Which operators carry a lower bound: 4 electrons in 5 orbitals of triplet vinyllithium

Triplet vinyllithium (C₂H₃Li, SMILES [Li]C=C, with its heavy atoms numbered from the left). Its heavy atoms lie in the xy plane. Bond lengths in Å: C3–H6 1.09. We keep 4 electrons in 5 localized ROHF/def2-SVP orbitals of the triplet, and freeze the other 14. Filled in the mean field: 1 = σ(C3–H6). Half filled: 2 = pz(C2), 3 = p(C3). Empty: 4 = pz(Li), 5 = σ*(C3–H6).

Let a_p and b_p remove an up and a down electron from orbital p, and E_pq = a_p†a_q + b_p†b_q. Then H = Σ h_pq E_pq + ½ Σ (pq|rs) (E_pq E_rs − δ_qr E_ps) is defined by these rounded integrals, with h_pq = h_qp and (pq|rs) = (qp|rs) = (rs|pq). Any others are set to zero. That can drop small repulsion integrals. With that and the rounding, this H is only a model of the active space. Energies are in millihartree.
h11 = −1976, h22 = −1094, h33 = −1362, h44 = −546, h55 = −1073, h12 = 29, h13 = −2, h14 = 15, h15 = −122, h23 = 4, h24 = 97, h25 = −56, h35 = 5, h45 = 45
(11|11) = 681, (11|22) = 271, (11|33) = 429, (11|44) = 159, (11|55) = 630, (22|22) = 473, (22|33) = 305, (22|44) = 236, (22|55) = 277, (33|33) = 458, (33|44) = 180, (33|55) = 432, (44|44) = 258, (44|55) = 160, (55|55) = 635
(12|12) = 16, (13|13) = 35, (15|15) = 148, (23|23) = 5, (24|24) = 34, (25|25) = 15, (34|34) = 2, (35|35) = 23, (45|45) = 2
(11|12) = −56, (11|13) = 4, (11|15) = 10, (11|23) = −2, (11|24) = −31, (11|25) = 36, (11|35) = −6, (11|45) = −11, (22|12) = 33, (22|13) = 2, (22|14) = −12, (22|15) = 27, (22|24) = −79, (22|25) = −37, (22|35) = 4, (22|45) = 12, (33|12) = −6, (33|13) = −5, (33|14) = −6, (33|15) = 90, (33|24) = −37, (33|35) = −2, (33|45) = −3, (44|12) = 11, (44|13) = 5, (44|14) = −2, (44|15) = 9, (44|24) = 6, (44|25) = −12, (44|35) = 2, (44|45) = 5, (55|12) = −48, (55|13) = 4, (55|15) = 11, (55|23) = −2, (55|24) = −33, (55|25) = 36, (55|35) = −5, (55|45) = −11
(12|14) = −3, (12|15) = 18, (12|24) = −8, (12|25) = −12, (12|35) = 2, (12|45) = 3, (13|15) = −4, (13|35) = 23, (14|15) = −6, (14|24) = 4, (14|25) = 2, (15|24) = −7, (15|25) = −23, (15|35) = 3, (24|25) = 10, (24|45) = −4, (25|45) = −4

E₀ is the lowest energy of this finite-basis H for 4 electrons with total spin 1. ⟨H⟩ is linear in the moments γ_pq = ⟨E_pq⟩ and Γ(pq|rs) = ⟨E_pq E_rs⟩ − δ_qr γ_ps, the spin-free one- and two-electron reduced density matrices (RDMs). As H is real, we can take the state to be real, with γ_pq = γ_qp and Γ(pq|rs) = Γ(rs|pq) = Γ(qp|sr). Minimizing ⟨H⟩ over all values of the moments that meet a chosen set of necessary conditions is a semidefinite program, and gives a lower bound (the variational 2-RDM method, or bootstrap).

Our operators are the excitations E_pq, the triplet excitations M_pq = √6 b_p†a_q, the singlet pairs S_pq = b_q a_p + b_p a_q, the triplet pairs T_pq = √6 a_q a_p, the hole pairs S† and T†, and c_p = √2 a_p and c†. The square roots only clear fractions. Averaging a state over all directions of its spin leaves γ and Γ unchanged, so we always do so, for trial states too. Then γ and Γ determine the averages of our operators' products. Normal ordering gives
⟨E_pq†E_rs⟩ = δ_pr γ_qs + Γ(qp|rs)
⟨M_pq†M_rs⟩ = 3δ_pr γ_qs − Γ(qp|rs) − 2Γ(qs|rp)
⟨S_pq†S_rs⟩ = Γ(pr|qs) + Γ(ps|qr)
For holes, add 2δ_pq w_rs + 2δ_rs w_pq − δ_ps w_rq − δ_rq w_ps to each Γ(pq|rs), where w = δ − γ.

The N-representability conditions that we impose are:
- Sum rules, two for the number of electrons and one for the total spin: Σ γ_pp = 4, Σ_r Γ(pq|rr) = 3γ_pq and Σ Γ(pq|qp) = −4.
- Box bounds: 0 ≤ γ_pp ≤ 2, 0 ≤ Γ(pp|qq) ≤ 4, and any other γ is within ±1 and Γ within ±2.
- ⟨A†A⟩ ≥ 0 for each single operator A above.
- The square O†O has ⟨O†O⟩ ≥ 0 for every real combination O of the operators in a chosen basis, so that their moment matrix ⟨A†B⟩ is positive semidefinite. It has a block for each type of operator, and the constant 1 counts as type E. Complete blocks give the P (S, T), Q (S†, T†) and G (E, M) conditions.

This H is small enough to diagonalize, so we do that first. To make a trial state, we take the main kets of the exact lowest state, and optimize and round their amplitudes. This trial state, which we don't normalize, gives an upper bound. In its kets, pq creates the singlet pair a_p†b_q† + a_q†b_p†, pp creates a_p†b_p†, and a lone p creates a_p†.
ψ = 200|11 2 3⟩ − 17|55 2 3⟩ − 3|13 2 5⟩ − 3|22 3 5⟩ + 3|23 1 5⟩ − 3|55 1 3⟩ − 2|12 3 4⟩ − 2|15 2 3⟩ + |45 2 3⟩
Its energy is U ≈ −4092.237, and its correlation energy, counted from its first ket, is 14.2. The orbitals hold 1.98, 1.00, 1.00, 0.00 and 0.02 electrons. By the gap we mean U minus the lower bound, and by a gain or loss a rise or fall of the lower bound. We also use E₀ to judge our progress and decide when to stop.

We start with all 111 operators in the basis. The bound is then −4093.886, and the gap is 1.649. Adding the T1 and T2 conditions as well, ⟨O†O + OO†⟩ ≥ 0 for every cubic O, would leave 0.234. The question is which of our operators the bound needs, if we let the gap grow to a limit of about 6.2. Choices are made before rounding, and ties or very near ties are broken arbitrarily. Gains, losses and computed bounds follow from the rounded gaps, so a very small gain or loss shows as zero. Moments, matrix entries, weights and other diagnostics are each rounded from unrounded values, so they can disagree in the last digits, or show as zero when small. Numbers are computed in floating point unless they are called proved. Proved bounds are rounded outwards, and the windows between them come from the printed numbers, as do percentages. By the minimizer we mean the optimal moments, taken near their analytic centre if they aren't unique.

Leaving aside the smallest blocks:
block | operators | gap without it | gap with no other block
E | 26 | 19.27 | 25.61
M | 25 | 5.44 | 239.7
S | 15 | 5.85 | 1018
S† | 15 | 4.09 | 1172
T | 10 | 1.697 | 4026
T† | 10 | 1.649 | 3711

The dual solution is a certificate: it writes ⟨H⟩ as the bound plus nonnegative terms, such as weighted squares. A term's slack is its value in ψ, so the slacks add up to the gap and show where the bound, or ψ, falls short. In a tight certificate, an operator's square can therefore have a large weight only if the operator nearly annihilates ψ. A certificate's split into squares isn't unique, so squares that we quote in different places can come from different splits.

These are some of the certificate's main squares:
weight | operator | slack
232 | M15 − 0.09 M51 − 0.07 M25 − 0.06 M54 + … | 0.28
186 | E11 + 0.99 E55 − 0.3 E12 − 1.76 + … | 0.12
99 | E15 − 0.55 E22 − 0.41 E44 + 0.55 + … | 0.16
26 | S35 + 0.07 S34 + 0.07 S25 − 0.07 S33 + … | 0.20
19 | E13 + 0.47 E23 + 0.14 E54 − 0.09 E12 + … | 0.13
14 | S11† + 0.89 S15† + 0.58 S33† + 0.24 S22† + … | 0.01
To see why M15 and M51 go together, note that M15|55 2 3⟩ = −M51|11 2 3⟩. These kets have amplitudes −17 and 200 in ψ, so they cancel in M15 − 0.085 M51. Its square averages to 0.0040 in ψ, against 0.047 for M15 alone.
The sum E11 + E55 counts the electrons in σ(C3–H6) and σ*(C3–H6) together, and that number fluctuates much less than its parts: its variance is 0.00069 in ψ, against 0.031 for E11 alone.
Since E15 takes an electron from the nearly empty σ*(C3–H6), it nearly annihilates ψ, and its square averages to only 0.015 there.

We first remove the whole of blocks T, T†, c and c†, which leaves a gap of 1.697. We then try removing each operator in turn, and drop E32, E33, E34, M13, M32, M34, M35, M43, M45, S12†, S14†, S15†, S24†, S44† and S45†, which add little. That leaves a gap of 1.728. From here we remove one operator at a time. Removing an operator is like adding an infinite ε to its diagonal entry in the moment matrix. As ε grows, the bound falls at the rate Z, the operator's diagonal entry in the certificate's Gram matrix. But Z shrinks as other operators take over, at first over the range r = −Z/(dZ/dε). So Zr is a rough guide to the loss. It is usually too low, and far too low if the others can't take over fully. One extra solve gives Z and r for every operator, from the interior-point solver's Hessian on the central path at a barrier weight of gap/200. The first time, we try every removal by solving again. After that we try the four with the least Zr, five at random, and those that lost least when last tried. We take the one that loses least, and the tables show it with a random sample of the others that we tried.

Next we remove these, with the gap after each: M44 → 1.736; S34† → 1.747.

With 64 operators left, the gap is 1.747. We try 13 removals, and show 8.
operator | Z | r | Zr | loss
E24 | 9.5 | 0.0021 | 0.020 | 0.127
E31 | 0.056 | 0.32 | 0.018 | 0.015
E41 | 0.020 | 1.3 | 0.026 | 0.023
E42 | 0.31 | 1.0 | 0.31 | 0.446
M12 | 0.76 | 0.018 | 0.014 | 0.028
S14 | 18 | 0.0019 | 0.034 | 0.024
S22 | 17 | 0.018 | 0.31 | 2.40
S25† | 0.026 | 0.60 | 0.016 | 0.012
We remove S25†, which puts a singlet pair into pz(C2) and σ*(C3–H6).
The new minimizer has Γ(13|13) = −0.004 (0.000 in ψ; coefficient 35 in ⟨H⟩, counting every term with this moment). For A = S11†, B = S33†, C = S55† and D = S25†,
⟨A†A⟩ = 4 − 4γ11 + 2Γ(11|11) = 0.03612
⟨A†B⟩ = 2Γ(13|13) = −0.00780, ⟨B†B⟩ = 4 − 4γ33 + 2Γ(33|33) = 0.0117
⟨A†C⟩ = 2Γ(15|15) = −0.3481, ⟨B†C⟩ = 2Γ(35|35) = −0.0002, ⟨C†C⟩ = 4 − 4γ55 + 2Γ(55|55) = 3.964
⟨A†D⟩ = 2Γ(12|15) = −0.0305, ⟨B†D⟩ = 2Γ(23|53) = 0.000, ⟨C†D⟩ = −2γ25 + 2Γ(25|55) = −0.006, ⟨D†D⟩ = 2 − γ22 − γ55 + Γ(22|55) + Γ(25|52) = 0.99
So O = A + 0.6B + 0.09C + 0.03D has ⟨O†O⟩ = −0.00057, against 0.00030 in ψ.

Next we remove E31, which leaves a gap of 1.775.

With 62 operators left, the gap is 1.775. We try 11 removals, and show 8.
operator | Z | r | Zr | loss
E24 | 10 | 0.0021 | 0.021 | 0.128
E43 | 0.031 | 0.76 | 0.024 | 0.021
E55 | 148 | 0.0067 | 1.0 | 2.17
M24 | 4.7 | 0.0037 | 0.017 | 0.035
M51 | 1.7 | 4.7 | 8.0 | 3.53
S14 | 18 | 0.0019 | 0.034 | 0.023
S23 | 3.9 | 0.0032 | 0.012 | 0.055
S45 | 5.7 | 0.0032 | 0.018 | 0.416
We remove E43, which moves an electron from p(C3) to pz(Li).
The new minimizer has Γ(13|35) = −0.061 (−0.038 in ψ; coefficient 46 in ⟨H⟩). For A = E13, B = E53 and C = E43,
⟨A†A⟩ = γ33 + Γ(13|31) = 0.00403
⟨A†B⟩ = Γ(13|35) = −0.0605, ⟨B†B⟩ = γ33 + Γ(35|53) = 0.98
⟨A†C⟩ = Γ(13|34) = 0.033, ⟨B†C⟩ = Γ(34|53) = 0.00, ⟨C†C⟩ = γ33 + Γ(34|43) = 1.00
So O = A + 0.06B − 0.03C has ⟨O†O⟩ = −0.00078, against 0.0080 in ψ.

With 61 operators left, the gap is 1.796. We try 11 removals, and show 6.
operator | Z | r | Zr | loss
E14 | 16 | 0.0031 | 0.050 | 0.132
E41 | 0.021 | 1.2 | 0.025 | 0.022
M33 | 0.46 | 4.0 | 1.8 | 3.05
S23 | 3.9 | 0.0032 | 0.012 | 0.056
S45 | 5.4 | 0.0033 | 0.018 | 0.412
S13† | 18 | 0.0042 | 0.076 | 0.051
We remove E41, which moves an electron from σ(C3–H6) to pz(Li).

With 60 operators left, the gap is 1.818. We try 13 removals, and show 8.
operator | Z | r | Zr | loss
E54 | 17 | 0.0046 | 0.078 | 0.084
M12 | 0.77 | 0.018 | 0.014 | 0.027
M23 | 0.0088 | 3.4 | 0.030 | 0.146
S23 | 3.8 | 0.0033 | 0.013 | 0.059
S34 | 19 | 0.0023 | 0.044 | 0.035
S13† | 18 | 0.0043 | 0.077 | 0.054
S33† | 5.4 | 0.037 | 0.20 | 5.35
S35† | 0.088 | 0.37 | 0.033 | 0.044
We remove M12, which moves an electron from pz(C2) to σ(C3–H6) and flips its spin.
The new minimizer has Γ(12|41) = −0.005 (0.000 in ψ; coefficient −6 in ⟨H⟩) and Γ(11|12) = 0.005 (0.000 in ψ; coefficient −112 in ⟨H⟩). For A = M11, B = M54, C = M24 and D = M12,
⟨A†A⟩ = 3γ11 − 3Γ(11|11) = 0.00072
⟨A†B⟩ = −Γ(11|45) − 2Γ(14|51) = 0.00065, ⟨B†B⟩ = 3γ44 − 2Γ(44|55) − Γ(45|54) = 0.00131
⟨A†C⟩ = −Γ(11|24) − 2Γ(12|41) = 0.00075, ⟨B†C⟩ = −Γ(24|45) − 2Γ(25|44) = 0.00020, ⟨C†C⟩ = 3γ44 − 2Γ(22|44) − Γ(24|42) = 0.0019
⟨A†D⟩ = 3γ12 − 3Γ(11|12) = −0.00078, ⟨B†D⟩ = −Γ(12|45) − 2Γ(15|42) = 0.00365, ⟨C†D⟩ = −3Γ(12|42) = 0.0005, ⟨D†D⟩ = 3γ22 − 2Γ(11|22) − Γ(12|21) = 0.0220
So O = A − 0.8B − 0.3C + 0.2D has ⟨O†O⟩ = −0.00032, against 0.0081 in ψ.

Next we remove these, with the gap after each: S34 → 1.867; S23† → 1.900; S13† → 1.908; S35† → 1.910.

With 55 operators left, the gap is 1.910. We try 12 removals, and show 6.
operator | Z | r | Zr | loss
E23 | 3.8 | 0.0038 | 0.014 | 0.384
E24 | 11 | 0.0029 | 0.032 | 0.213
E25 | 13 | 0.024 | 0.31 | 1.71
M24 | 5.0 | 0.0040 | 0.020 | 0.138
M55 | 14 | 0.0037 | 0.052 | 0.050
S24 | 52 | 0.0077 | 0.40 | 0.227
We remove M55, which flips the spin in σ*(C3–H6).
The new minimizer has Γ(55|55) = 0.018 (0.015 in ψ). For A = M55 and B = M25,
⟨A†A⟩ = 3γ55 − 3Γ(55|55) = 0
⟨A†B⟩ = −3Γ(25|55) = −0.0080, ⟨B†B⟩ = 3γ55 − 2Γ(22|55) − Γ(25|52) = 0.036
So O = A + 0.2B has ⟨O†O⟩ = −0.0018, against 0.0039 in ψ.

With 54 operators left, the gap is 1.960. We try 12 removals, and show 7.
operator | Z | r | Zr | loss
E15 | 130 | 0.0054 | 0.70 | 11.56
E24 | 12 | 0.0030 | 0.036 | 0.186
M23 | 0.0094 | 3.4 | 0.032 | 0.175
M42 | 0.013 | 2.6 | 0.034 | 0.070
S12 | 0.13 | 0.58 | 0.075 | 0.059
S23 | 5.6 | 0.0029 | 0.016 | 0.078
S55 | 6.3 | 0.0066 | 0.042 | 1.73
We remove S12, which takes a singlet pair from σ(C3–H6) and pz(C2).
The new minimizer has Γ(13|23) = 0.79 (0.00 in ψ; coefficient 0 in ⟨H⟩), Γ(11|22) = 1.99, Γ(12|21) = −0.99 and Γ(33|33) = 0.00. For O = S33 − 0.7 S12,
⟨O†O⟩ = 2Γ(33|33) + 0.49[Γ(11|22) + Γ(12|21)] − 2.8Γ(13|23) = 0.00 + 0.49 − 2.21 = −1.72, against 0.49 in ψ.

Next we remove S23, which leaves a gap of 2.093.

With 52 operators left, the gap is 2.093. We try 11 removals, and show 7.
operator | Z | r | Zr | loss
E35 | 5.7 | 0.0063 | 0.036 | 4.24
E54 | 14 | 0.0045 | 0.063 | 0.066
M11 | 17 | 0.0032 | 0.054 | 0.056
M21 | 0.078 | 5.2 | 0.41 | 0.715
M42 | 0.023 | 4.5 | 0.10 | 0.144
M53 | 0.0075 | 4.4 | 0.033 | 0.076
S22† | 1.8 | 0.014 | 0.025 | 0.95
We remove M11, which flips the spin in σ(C3–H6).
The new minimizer has Γ(12|41) = −0.011 (0.000 in ψ; coefficient −6 in ⟨H⟩). For A = M11 and B = M24,
⟨A†A⟩ = 3γ11 − 3Γ(11|11) = 0
⟨A†B⟩ = −Γ(11|24) − 2Γ(12|41) = 0.0079, ⟨B†B⟩ = 3γ44 − 2Γ(22|44) − Γ(24|42) = 0.004
So O = A − 0.8B has ⟨O†O⟩ = −0.010, against 0.0052 in ψ.

Next we remove M54, which leaves a gap of 2.210.

With 50 operators left, the gap is 2.210. We try 13 removals, and show 7.
operator | Z | r | Zr | loss
E24 | 29 | 0.0055 | 0.16 | 0.313
E25 | 15 | 0.028 | 0.42 | 8.18
E45 | 3.2 | 0.026 | 0.083 | 0.224
E54 | 12 | 0.0049 | 0.059 | 0.094
M53 | 0.0077 | 4.3 | 0.033 | 0.074
S13 | 0.17 | 0.54 | 0.092 | 0.184
S22 | 14 | 0.025 | 0.35 | 2.82
We remove M53, which moves an electron from p(C3) to σ*(C3–H6) and flips its spin.
The new minimizer has Γ(12|24) = 0.06 (0.02 in ψ; coefficient −16 in ⟨H⟩) and Γ(15|34) = 0.05 (0.00 in ψ; coefficient 0 in ⟨H⟩). For A = M14, B = M22, C = M53 and D = M42,
⟨A†A⟩ = 3γ44 − 2Γ(11|44) − Γ(14|41) = 0.00690
⟨A†B⟩ = −2Γ(12|24) − Γ(14|22) = −0.1137, ⟨B†B⟩ = 3γ22 − 3Γ(22|22) = 2.99
⟨A†C⟩ = −Γ(14|35) − 2Γ(15|34) = −0.0771, ⟨B†C⟩ = −Γ(22|35) − 2Γ(23|52) = −0.01, ⟨C†C⟩ = 3γ33 − 2Γ(33|55) − Γ(35|53) = 2.97
⟨A†D⟩ = −3Γ(14|24) = 0.062, ⟨B†D⟩ = −3Γ(22|24) = 0.00, ⟨C†D⟩ = −2Γ(23|54) − Γ(24|53) = 0.00, ⟨D†D⟩ = 3γ22 − 2Γ(22|44) − Γ(24|42) = 3.00
So O = A + 0.04B + 0.03C − 0.02D has ⟨O†O⟩ = −0.00067, against 0.0067 in ψ.

With 49 operators left, the gap is 2.284. We try 13 removals, and show 6.
operator | Z | r | Zr | loss
E54 | 12 | 0.0047 | 0.056 | 0.090
M14 | 34 | 0.015 | 0.51 | 0.74
M15 | 201 | 0.076 | 15 | 4.83
M41 | 0.017 | 9.2 | 0.16 | 0.215
S45 | 5.9 | 0.0063 | 0.037 | 0.441
S22† | 2.1 | 0.013 | 0.027 | 0.97
We remove E54, which moves an electron from pz(Li) to σ*(C3–H6).
The new minimizer has γ34 = −1 (0.00 in ψ; coefficient 0 in ⟨H⟩), γ33 = 1.00, γ44 = 0.00, Γ(35|53) = −0.02, Γ(35|54) = 0.00 and Γ(45|54) = 0.00. For O = E54 + 0.6 E53,
⟨O†O⟩ = [γ44 + Γ(45|54)] + 0.36[γ33 + Γ(35|53)] + 1.2[γ34 + Γ(35|54)] = 0.00 + 0.35 − 1.20 = −0.85, against 0.36 in ψ.

Next we remove M24, which leaves a gap of 2.459.

With 47 operators left, the gap is 2.459. We try 12 removals, and show 7.
operator | Z | r | Zr | loss
E35 | 6.6 | 0.0064 | 0.042 | 4.16
M14 | 29 | 0.016 | 0.46 | 0.77
M23 | 0.012 | 2.4 | 0.029 | 0.060
M33 | 0.47 | 3.9 | 1.8 | 3.12
M42 | 0.034 | 4.4 | 0.15 | 0.138
S45 | 7.7 | 0.0052 | 0.040 | 1.48
S22† | 2.3 | 0.012 | 0.028 | 0.95
We remove M23, which moves an electron from p(C3) to pz(C2) and flips its spin.

Next we remove S11, which leaves a gap of 2.652.

With 45 operators left, the gap is 2.652. We try 12 removals, and show 6.
operator | Z | r | Zr | loss
E52 | 0.18 | 0.86 | 0.15 | 0.41
M25 | 0.73 | 0.060 | 0.044 | 0.141
M42 | 0.033 | 4.5 | 0.15 | 0.141
S13 | 0.22 | 0.53 | 0.12 | 0.194
S35 | 31 | 0.012 | 0.37 | 0.115
S22† | 2.5 | 0.012 | 0.030 | 1.67
We remove S35, which takes a singlet pair from p(C3) and σ*(C3–H6). That makes M33 matter more: its loss rises from 3.06 to 5.47.
The new minimizer has Γ(34|55) = −0.50 (0.00 in ψ; coefficient 0 in ⟨H⟩), Γ(33|55) = 0.02, Γ(35|53) = −0.02, Γ(35|54) = 0.00, Γ(44|55) = 0.01 and Γ(45|54) = 0.00. For O = S35 + S45,
⟨O†O⟩ = [Γ(33|55) + Γ(35|53)] + [Γ(44|55) + Γ(45|54)] + 2[Γ(34|55) + Γ(35|54)] = 0.00 + 0.01 − 1.00 = −0.99, against 0.01 in ψ.

Next we remove these, with the gap after each: S13 → 2.859; M25 → 2.982.

With 42 operators left, the gap is 2.982. We try 13 removals, and show 6.
operator | Z | r | Zr | loss
1 | 447 | 0.0015 | 0.67 | 161.9
E45 | 3.4 | 0.035 | 0.12 | 0.42
M31 | 0.015 | 3.6 | 0.054 | 0.41
M42 | 0.037 | 4.3 | 0.16 | 0.16
S24 | 28 | 0.0091 | 0.25 | 1.55
S33 | 18 | 0.014 | 0.25 | 5.39
We remove M42, which moves an electron from pz(C2) to pz(Li) and flips its spin.
The new minimizer has Γ(14|24) = −0.05 (0.00 in ψ; coefficient 8 in ⟨H⟩) and Γ(12|24) = 0.09 (0.02 in ψ; coefficient −16 in ⟨H⟩). For A = M14, B = M22 and C = M42,
⟨A†A⟩ = 3γ44 − 2Γ(11|44) − Γ(14|41) = 0.0109
⟨A†B⟩ = −2Γ(12|24) − Γ(14|22) = −0.156, ⟨B†B⟩ = 3γ22 − 3Γ(22|22) = 2.99
⟨A†C⟩ = −3Γ(14|24) = 0.161, ⟨B†C⟩ = −3Γ(22|24) = −0.01, ⟨C†C⟩ = 3γ22 − 2Γ(22|44) − Γ(24|42) = 2.99
So O = A + 0.05B − 0.05C has ⟨O†O⟩ = −0.0058, against 0.012 in ψ.

Next we remove M41, which leaves a gap of 3.33.

With 40 operators left, the gap is 3.33. We try 12 removals, and show 8.
operator | Z | r | Zr | loss
1 | 466 | 0.0019 | 0.89 | 161.6
E45 | 7.7 | 0.051 | 0.39 | 0.98
E53 | 0.48 | 0.75 | 0.36 | 1.85
M14 | 23 | 0.022 | 0.51 | 0.43
M22 | 0.21 | 4.0 | 0.84 | 2.00
M31 | 0.013 | 6.0 | 0.078 | 0.47
S45 | 22 | 0.015 | 0.33 | 1.56
S55† | 0.16 | 1.1 | 0.18 | 0.35
We remove S55†, which puts a singlet pair into σ*(C3–H6). That makes M51 matter more: its loss rises from 6.86 to 10.98.
The new minimizer has Γ(13|13) = −0.017 (0.000 in ψ; coefficient 35 in ⟨H⟩). For A = S11†, B = S33† and C = S55†,
⟨A†A⟩ = 4 − 4γ11 + 2Γ(11|11) = 0.042
⟨A†B⟩ = 2Γ(13|13) = −0.034, ⟨B†B⟩ = 4 − 4γ33 + 2Γ(33|33) = 0.028
⟨A†C⟩ = 2Γ(15|15) = −0.37, ⟨B†C⟩ = 2Γ(35|35) = −0.01, ⟨C†C⟩ = 4 − 4γ55 + 2Γ(55|55) = 3.96
So O = A + 0.8B + 0.1C has ⟨O†O⟩ = −0.030, against 0.0020 in ψ.

With 39 operators left, the gap is 3.68. We try 10 removals, and show 5.
operator | Z | r | Zr | loss
E15 | 176 | 0.0085 | 1.5 | 93.4
M14 | 20 | 0.021 | 0.42 | 0.38
M22 | 0.20 | 4.0 | 0.80 | 1.92
S24 | 28 | 0.011 | 0.31 | 1.56
S44 | 46 | 0.010 | 0.46 | 11.08
We remove M14, which moves an electron from pz(Li) to σ(C3–H6) and flips its spin. That makes E51 matter more: its loss rises from 3.11 to 26.2.
The new minimizer has Γ(14|15) = 0.10 (0.01 in ψ; coefficient −12 in ⟨H⟩) and Γ(12|24) = 0.10 (0.02 in ψ; coefficient −16 in ⟨H⟩). For A = M14, B = M22 and C = M51,
⟨A†A⟩ = 3γ44 − 2Γ(11|44) − Γ(14|41) = 0
⟨A†B⟩ = −2Γ(12|24) − Γ(14|22) = −0.17, ⟨B†B⟩ = 3γ22 − 3Γ(22|22) = 2.99
⟨A†C⟩ = −3Γ(14|15) = −0.29, ⟨B†C⟩ = −2Γ(12|25) − Γ(15|22) = −0.03, ⟨C†C⟩ = 3γ11 − 2Γ(11|55) − Γ(15|51) = 5.94
So O = A + 0.06B + 0.05C has ⟨O†O⟩ = −0.024, against 0.019 in ψ.

Next we remove M31, which leaves a gap of 4.45.

With 37 operators left, the gap is 4.45. We try 12 removals, and show 6.
operator | Z | r | Zr | loss
E42 | 0.71 | 2.1 | 1.5 | 17.20
M21 | 0.072 | 5.3 | 0.38 | 0.64
S15 | 153 | 0.0016 | 0.24 | 0.85
S22 | 16 | 0.019 | 0.30 | 4.25
S25 | 20 | 0.0057 | 0.11 | 0.77
S33 | 20 | 0.023 | 0.46 | 5.82
We remove M21, which moves an electron from σ(C3–H6) to pz(C2) and flips its spin.
The new minimizer has Γ(12|15) = −0.05 (−0.01 in ψ; coefficient 36 in ⟨H⟩) and Γ(15|15) = −0.185 (−0.168 in ψ; coefficient 148 in ⟨H⟩). For A = M15, B = M51, C = M21 and D = M33,
⟨A†A⟩ = 3γ55 − 2Γ(11|55) − Γ(15|51) = 0.0630
⟨A†B⟩ = −3Γ(15|15) = 0.556, ⟨B†B⟩ = 3γ11 − 2Γ(11|55) − Γ(15|51) = 5.94
⟨A†C⟩ = −3Γ(12|15) = 0.152, ⟨B†C⟩ = −2Γ(11|25) − Γ(12|51) = −0.02, ⟨C†C⟩ = 3γ11 − 2Γ(11|22) − Γ(12|21) = 2.96
⟨A†D⟩ = −2Γ(13|35) − Γ(15|33) = 0.160, ⟨B†D⟩ = −2Γ(13|35) − Γ(15|33) = 0.16, ⟨C†D⟩ = −Γ(12|33) − 2Γ(13|32) = 0.00, ⟨D†D⟩ = 3γ33 − 3Γ(33|33) = 2.99
So O = A − 0.1B − 0.05C − 0.05D has ⟨O†O⟩ = −0.0037, against 0.0085 in ψ.

With 36 operators left, the gap is 5.09. We try 13 removals, and show 7.
operator | Z | r | Zr | loss
E14 | 55 | 0.037 | 2.0 | 119.8
E23 | 14 | 0.0054 | 0.076 | 22.13
E45 | 8.8 | 0.077 | 0.68 | 78.4
E55 | 124 | 0.017 | 2.1 | 67.9
M52 | 0.10 | 4.0 | 0.40 | 0.65
S25 | 21 | 0.0055 | 0.12 | 0.82
S22† | 4.2 | 0.015 | 0.063 | 1.08
We remove M52, which moves an electron from pz(C2) to σ*(C3–H6) and flips its spin.

Every removal that we try now would take the gap past our limit, so we stop. A check of all the removals shows that the cheapest, of E53, would raise it to 6.50. We end with these 35 operators, for which the bound is −4097.98 and the gap is 5.74:
Block E: all but E31, E32, E33, E34, E41, E43 and E54
Block M: M15, M22, M33, M51
Block S: all but S11, S12, S13, S23, S34 and S35
Block S†: S11†, S22†, S33†

Losses don't add. Two operators that can stand in for each other lose more together than the sum, and two that need each other lose less. We try a random 40 of the 383 pairs that share an orbital or a block. These are the three that lose most relative to the sum, the two that lose least, and three more at random:
A | B | without A | without B | without both
E11 | E44 | 692 | 282.4 | 785
E13 | E23 | 95.3 | 21.48 | 117.0
E25 | S22 | 14.96 | 3.89 | 81.6
E42 | E45 | 17.03 | 78.8 | 95.9
E53 | M15 | 0.76 | 14.97 | 98.7
E55 | S15 | 68.0 | 0.81 | 488
M22 | S24 | 1.26 | 1.66 | 2.86
S33 | S44 | 5.56 | 10.53 | 12.07

The sum-of-squares certificate for the conditions that we chose, rounded to rational numbers and verified in exact arithmetic, proves E₀ ≥ −4097.98. These are some of its main squares:
weight | operator | slack
338 | E15 − 0.2 E44 − 0.19 E55 + 0.52 + … | 1.1
145 | M15 − 0.09 M51 − 0.06 M33 + 0.03 M22 | 0.8
130 | E55 + 0.99 E11 − 0.58 E22 − 1.4 + … | 0.2
73 | E14 − 0.12 E22 + 0.12 E25 + 0.13 + … | 0.5
65 | E13 + 0.2 E44 + 0.17 E22 − 0.19 + … | 1.0
50 | E24 − 0.51 E22 − 0.34 E12 + 0.35 + … | 0.2
Since M15 takes an electron from the nearly empty σ*(C3–H6), it nearly annihilates ψ, and its square averages to only 0.047 there.

With the trial state, we have proved −4097.98 ≤ E₀ ≤ −4092.23, a window of 5.75, or 40% of ψ's correlation energy. Our earlier diagonalization gave E₀ ≈ −4092.45, so the lower bound is off by 5.53 and the upper by 0.22.